The dipole polarizability of a harmonic well with a Lorentzian bump, in three dimensions

One particle moves in the 3D continuum with H = −½∇² + V and V = r²/2 + 5/(r² + 1). The positive function ψ = (1 + r²) exp(−r²/2) solves Hψ = Eψ with E = 7/2, and so is the ground state. For W = r cos θ, bound α = 2⟨Wψ|(H − E)⁻¹|Wψ⟩/⟨ψ|ψ⟩ from both sides, using only averages in ψ. Bounds are rounded outwards. Widths are taken from the printed bounds; other table entries, intermediate steps and diagnostics use unrounded values.

As an exception, percentages come from the printed numbers.

The density ψ² has ⟨r²⟩ = 177/62 and ⟨r⁴⟩ = 1425/124. With u = rψ′/ψ, ⟨u²⟩ = 585/124, ⟨u²r²⟩ = 7035/248 and ⟨u²r⁴⟩ = 97335/496, and by parts ⟨2urᵏ⟩ = −(k + 3)⟨rᵏ⟩. The angular factor Y = cos θ has mean square 1/3, and −r²∇²Y = 2Y.

For a trial response Fψ, the energy above E is ½⟨|∇F|²⟩, so Hylleraas's principle reads α ≥ ⟨4FW − |∇F|²⟩. With F = f(r)Y this is (1/3)⟨4fr − f′² − 2f²/r²⟩. The best multiple of r gives Kirkwood's α ≥ (1/3)×(177/31)²/3 = 3481/961 ≈ 3.622. Adding r³ gives the matrix [3, 885/62; 885/62, 15675/124] and source v = (177/31, 1425/62), so f = 3363r/1499 − 536r³/7495 and α ≥ (1/3)×(518871/46469) = 172957/46469 ≈ 3.7219.

From above, take any flow J that carries the induced charge, −∇·(ψ²J) = 2ψ²W. Then ⟨4FW − |∇F|²⟩ = ⟨|J|² − |J − ∇F|²⟩, so α ≤ ⟨|J|²⟩ (Thomson's principle), with no need for a gap. For J = aY r̂ + br∇Y, any a(r) fixes 2b = 2r² + ra′ + (2 + 2u)a, and α ≤ (1/3)⟨a² + 2b²⟩. A purely angular flow gives α ≤ (2/3)⟨r⁴⟩ = 475/62 ≈ 7.662. For a = c, the bound is (1/6)[1425/31 − 2×(531/31)c + Bc²], with B = 4×(585/124) − 6 = 399/31. At c = 177/133 it is α ≤ 15923/4123 ≈ 3.862. Two terms have B = [399/31, 3495/62; 3495/62, 43185/124] and the source 3v, so a = 29593/18577 − 1112r²/18577 and α ≤ 2189207/575887 ≈ 3.8015.

With n terms on each side (powers 1, 3, 5, 7, … in f, and one lower in a):
n | ms | α ≥ | α ≤ | width/α
1 | 1 | 3.62 | 3.87 | 6.7%
2 | 4 | 3.721 | 3.802 | 2.2%
3 | 10 | 3.744 | 3.779 | 0.93%
4 | 17 | 3.751 | 3.768 | 0.45%
6 | 37 | 3.7545 | 3.7595 | 0.13%
8 | 83 | 3.7552 | 3.7570 | 0.048%
12 | 210 | 3.75544 | 3.75571 | 0.0072%

Before rounding, the width is exactly ⟨|J − ∇F|²⟩. The flow accounts for 46% of it at n = 1 and 57% at n = 2. Kirkwood's value, 3481/961, is 3.5% too low. Read backwards with the last row, Unsöld's α ≤ 2⟨W²⟩/Δ limits the gap Δ from E to this channel's spectrum to at most 0.5068.